Three-index conditions on a few orbitals: H₂NBr, (6e, 6o)

The model geometry is Cs, with these bond lengths in Å: N–Br 1.89; each N–H 1.02. Angles: H1–N–H2 105°, H1–N–Br 104°. H is the Coulomb Hamiltonian of 6 electrons in the 6 natural orbitals of a ¹A′ CASSCF/cc-pVDZ solution, with 19 inner orbitals (14 a′, 5 a″) kept full. This finite model is defined by its integrals in double precision, and its lower bounds say nothing about the continuum.

Orbitals (Cs labels; main atomic weights):
1 (a′): σ(N–H); N 2p 56%, H 1s 33%
2 (a″): σ(N–H); N 2p 60%, H 1s 38%
3 (a′): σ(N–Br); Br 4p 49%, N 2p 48%
4 (a′): σ*(N–Br); Br 4p 45%, N 2p 40%
5 (a′): σ*(N–H); H 1s 53%, N 2p 20%, non-valence 12%
6 (a″): σ*(N–H); H 1s 57%, N 2p 33%

The determinant Φ with occupations |222000⟩ lies at −2627.9595 hartree. E is H's lowest singlet eigenvalue, in millihartree (mEh) from there, and −E will be called the correlation energy. On which orbitals must T1 and T2′ be imposed to mend the DQG lower bound?

Energy bounds are rounded outwards (lower ones down, upper ones up). The gaps and percentages that follow come from the printed numbers.

⟨H⟩ is linear in the one- and two-electron density matrices (the moments), so its minimum under conditions that every state obeys is a lower bound, here certified in interval arithmetic. The minimizing moments are called the optimum. With annihilators a, occupations n = a†a and their total N, ⟨B†B⟩ ≥ 0 for any linear combination B of monomials aa (D), a†a† (Q) or a†a (G). For aaa (T1) or a†aa (T2), the three-electron terms cancel in ⟨B†B + BB†⟩ ≥ 0. T2′ is ⟨B†B + CC†⟩ ≥ 0, where C is of type a†aa and B adds single annihilators to it. The moments are spin-invariant, and obey the sum rules ⟨X(N − 6)⟩ = ⟨XS_z⟩ = 0 for X = 1 or a†a.

Full CI (95 ¹A′ functions) gives a state Ψ with the leading weights |222000⟩ 0.956, |220200⟩ 0.017, |112011⟩ 0.0073, |202002⟩ 0.0045, |022020⟩ 0.0042, |211101⟩ 0.0039 and occupations 1.978, 1.976, 1.956, 0.045, 0.023, 0.023. Ψ proves E ≤ −82.760 and is numerically exact, so a lower bound's gap to that is its own slack. DQG gives E ≥ −86.96 in 0.05 s, a gap of 4.20 mEh, or 5.1% of the correlation energy.

Restricted to k orbitals, T1 and T2′ are matrices with one row for each operator, or k(2k² − k + 1) spin-adapted rows. The DQG optimum, with (uncertified) occupations 1.975, 1.975, 1.952, 0.048, 0.025, 0.025, violates them by over 10⁻⁵ on 2 of the 15 pairs, 13 of the 20 triples and 15 of the 15 quadruples of orbitals. An eigenvalue is the least value of a condition's mean square over B with coefficients of norm 1. Each line below adds the conditions on one of the most violated sets to DQG, or on all sets of a size at once, as separate matrices.
orbitals | rows | lowest eigenvalue | E ≥ | DQG gap closed
{2,6} | 14 | −0.00017 | −86.96 | 0%
{3,4} | 14 | −0.00007 | −86.96 | 0%
{1,5,6} | 48 | −0.0015 | −86.88 | 1.9%
{1,2,6} | 48 | −0.0015 | −86.88 | 1.9%
{3,4,5} | 48 | −0.0014 | −86.76 | 4.8%
{1,3,4,5} | 116 | −0.0042 | −85.84 | 27%
{2,3,4,6} | 116 | −0.0034 | −86.40 | 13%
{1,2,5,6} | 116 | −0.0032 | −86.23 | 17%
{1,2,4,5} | 116 | −0.0021 | −86.76 | 4.8%
all pairs | 210 | – | −86.96 | 0%
all triples | 960 | – | −86.46 | 12%
all quadruples | 1740 | – | −84.718 | 53%

Now grow the best of those quadruples, 1 [σ(N–H)], 3 [σ(N–Br)], 4 [σ*(N–Br)] and 5 [σ*(N–H)], by adding each time the orbital that exposes the lowest eigenvalue. The DQG optimum violates T1 on the set. Take B₁ = a₅↑a₃↓a₃↑ and B₂ = a₄↑a₃↑a₁↓ (braces are anticommutators).
rounded mean of | Ψ | DQG
{B₁†, B₁} = n₃↑n₃↓n₅↑ + (1−n₃↑)(1−n₃↓)(1−n₅↑) = 1 − n₃↑ − n₃↓ − n₅↑ + n₃↑n₃↓ + n₃↑n₅↑ + n₃↓n₅↑ | 0.0268 | 0.0276
{B₂†, B₂} = n₁↓n₃↑n₄↑ + (1−n₁↓)(1−n₃↑)(1−n₄↑) | 0.0007 | −0.0001
{B₁†, B₂} = −[n₃↑ + (1−n₃↑)]a†₃↓a†₅↑a₄↑a₁↓ = −a†₃↓a†₅↑a₄↑a₁↓ | −0.0032 | −0.0046
The last column's −0.0001 for B₂ is already impossible, and the cross term makes it worse. For B = B₁ + 4B₂, ⟨B†B + BB†⟩ = 0.0276 − 16×0.0001 − 8×0.0046 = −0.0108, against 0.0124 in Ψ.
The DQG optimum violates T2′ on the set. Take B₁ = a†₅↓a₄↑a₁↑ and B₂ = a†₄↓a₄↑a₃↑.
rounded mean of | Ψ | DQG
{B₁†, B₁} = n₁↑n₄↑(1−n₅↓) + (1−n₁↑)(1−n₄↑)n₅↓ = n₅↓ + n₁↑n₄↑ − n₁↑n₅↓ − n₄↑n₅↓ | 0.0250 | 0.0261
{B₂†, B₂} = n₃↑n₄↑(1−n₄↓) + (1−n₃↑)(1−n₄↑)n₄↓ | 0.0009 | −0.0001
{B₁†, B₂} = −[n₄↑ + (1−n₄↑)]a†₁↑a†₄↓a₅↓a₃↑ = −a†₁↑a†₄↓a₅↓a₃↑ | −0.0032 | −0.0046
The last column's −0.0001 for B₂ is already impossible, and the cross term makes it worse. For B = B₁ + 4B₂, ⟨B†B + BB†⟩ = 0.0261 − 16×0.0001 − 8×0.0046 = −0.0123, against 0.0138 in Ψ. With 116 rows on {1,3,4,5} (0.09 s), E ≥ −85.84: 27% of the DQG gap is closed.

Adding orbital 2 or 6 would expose an eigenvalue of −0.0013 or −0.0018, so 6 [σ*(N–H)] is next. The previous optimum violates T1 on the enlarged set. Take B₁ = a₆↓a₆↑a₁↑ and B₂ = a₅↓a₅↑a₁↑.
rounded mean of | Ψ | optimum
{B₁†, B₁} = n₁↑n₆↑n₆↓ + (1−n₁↑)(1−n₆↑)(1−n₆↓) = 1 − n₁↑ − n₆↑ − n₆↓ + n₁↑n₆↑ + n₁↑n₆↓ + n₆↑n₆↓ | 0.0113 | 0.0122
{B₂†, B₂} = n₁↑n₅↑n₅↓ + (1−n₁↑)(1−n₅↑)(1−n₅↓) | 0.0017 | 0.0006
{B₁†, B₂} = [n₁↑ + (1−n₁↑)]a†₆↑a†₆↓a₅↓a₅↑ = a†₆↑a†₆↓a₅↓a₅↑ | 0.0034 | 0.0045
In the last column the cross term's size exceeds the Cauchy–Schwarz limit √(0.0122×0.0006) = 0.0027. For B = B₁ − 2B₂, ⟨B†B + BB†⟩ = 0.0122 + 4×0.0006 − 4×0.0045 = −0.0034, against 0.0045 in Ψ.
The previous optimum violates T2′ on the enlarged set. Take B₁ = a†₅↓a₆↑a₁↑ and B₂ = a†₆↓a₅↑a₁↑.
rounded mean of | Ψ | optimum
{B₁†, B₁} = n₁↑(1−n₅↓)n₆↑ + (1−n₁↑)n₅↓(1−n₆↑) = n₅↓ − n₁↑n₅↓ + n₁↑n₆↑ − n₅↓n₆↑ | 0.0115 | 0.0121
{B₂†, B₂} = n₁↑n₅↑(1−n₆↓) + (1−n₁↑)(1−n₅↑)n₆↓ | 0.0017 | 0.0003
{B₁†, B₂} = −[n₁↑ + (1−n₁↑)]a†₆↑a†₆↓a₅↓a₅↑ = −a†₆↑a†₆↓a₅↓a₅↑ | −0.0034 | −0.0045
In the last column the cross term's size exceeds the Cauchy–Schwarz limit √(0.0121×0.0003) = 0.0019. For B = B₁ + 2B₂, ⟨B†B + BB†⟩ = 0.0121 + 4×0.0003 − 4×0.0045 = −0.0047, against 0.0047 in Ψ. With 230 rows on {1,3,4,5,6} (0.2 s), E ≥ −85.49: 35% of the DQG gap is closed.

Orbital 2 [σ(N–H)] comes last. The previous optimum violates T1 on the enlarged set. Take B₁ = a₆↑a₁↓a₁↑ and B₂ = a₆↑a₂↓a₂↑.
rounded mean of | Ψ | optimum
{B₁†, B₁} = n₁↑n₁↓n₆↑ + (1−n₁↑)(1−n₁↓)(1−n₆↑) = 1 − n₁↑ − n₁↓ − n₆↑ + n₁↑n₁↓ + n₁↑n₆↑ + n₁↓n₆↑ | 0.0115 | 0.0116
{B₂†, B₂} = n₂↑n₂↓n₆↑ + (1−n₂↑)(1−n₂↓)(1−n₆↑) | 0.0014 | 0.0005
{B₁†, B₂} = [n₆↑ + (1−n₆↑)]a†₁↑a†₁↓a₂↓a₂↑ = a†₁↑a†₁↓a₂↓a₂↑ | 0.0035 | 0.0043
In the last column the cross term's size exceeds the Cauchy–Schwarz limit √(0.0116×0.0005) = 0.0024. For B = B₁ − 2B₂, ⟨B†B + BB†⟩ = 0.0116 + 4×0.0005 − 4×0.0043 = −0.0036, against 0.0031 in Ψ.
The previous optimum violates T2′ on the enlarged set. Take B₁ = a†₂↓a₆↑a₁↑ and B₂ = a†₁↓a₆↑a₂↑.
rounded mean of | Ψ | optimum
{B₁†, B₁} = n₁↑(1−n₂↓)n₆↑ + (1−n₁↑)n₂↓(1−n₆↑) = n₂↓ − n₁↑n₂↓ + n₁↑n₆↑ − n₂↓n₆↑ | 0.0115 | 0.0121
{B₂†, B₂} = (1−n₁↓)n₂↑n₆↑ + n₁↓(1−n₂↑)(1−n₆↑) | 0.0016 | 0.0008
{B₁†, B₂} = −[n₆↑ + (1−n₆↑)]a†₁↑a†₁↓a₂↓a₂↑ = −a†₁↑a†₁↓a₂↓a₂↑ | −0.0035 | −0.0043
In the last column the cross term's size exceeds the Cauchy–Schwarz limit √(0.0121×0.0008) = 0.0031. For B = B₁ + 2B₂, ⟨B†B + BB†⟩ = 0.0121 + 4×0.0008 − 4×0.0043 = −0.0019, against 0.0039 in Ψ. With 402 rows on {1,2,3,4,5,6} (0.4 s), E ≥ −82.980: 95% of the DQG gap is closed, and 0.220 mEh (0.27% of the correlation energy) is left.

Leaving one orbital out loses part of the full gain, from DQG to T1 and T2′ on all orbitals:
orbital | occupation in Ψ | E ≥ | share of the full gain lost
1 [σ(N–H)] | 1.978 | −85.89 | 73%
2 [σ(N–H)] | 1.976 | −85.49 | 63%
3 [σ(N–Br)] | 1.956 | −85.49 | 63%
4 [σ*(N–Br)] | 0.045 | −85.58 | 65%
5 [σ*(N–H)] | 0.023 | −85.82 | 71%
6 [σ*(N–H)] | 0.023 | −85.51 | 64%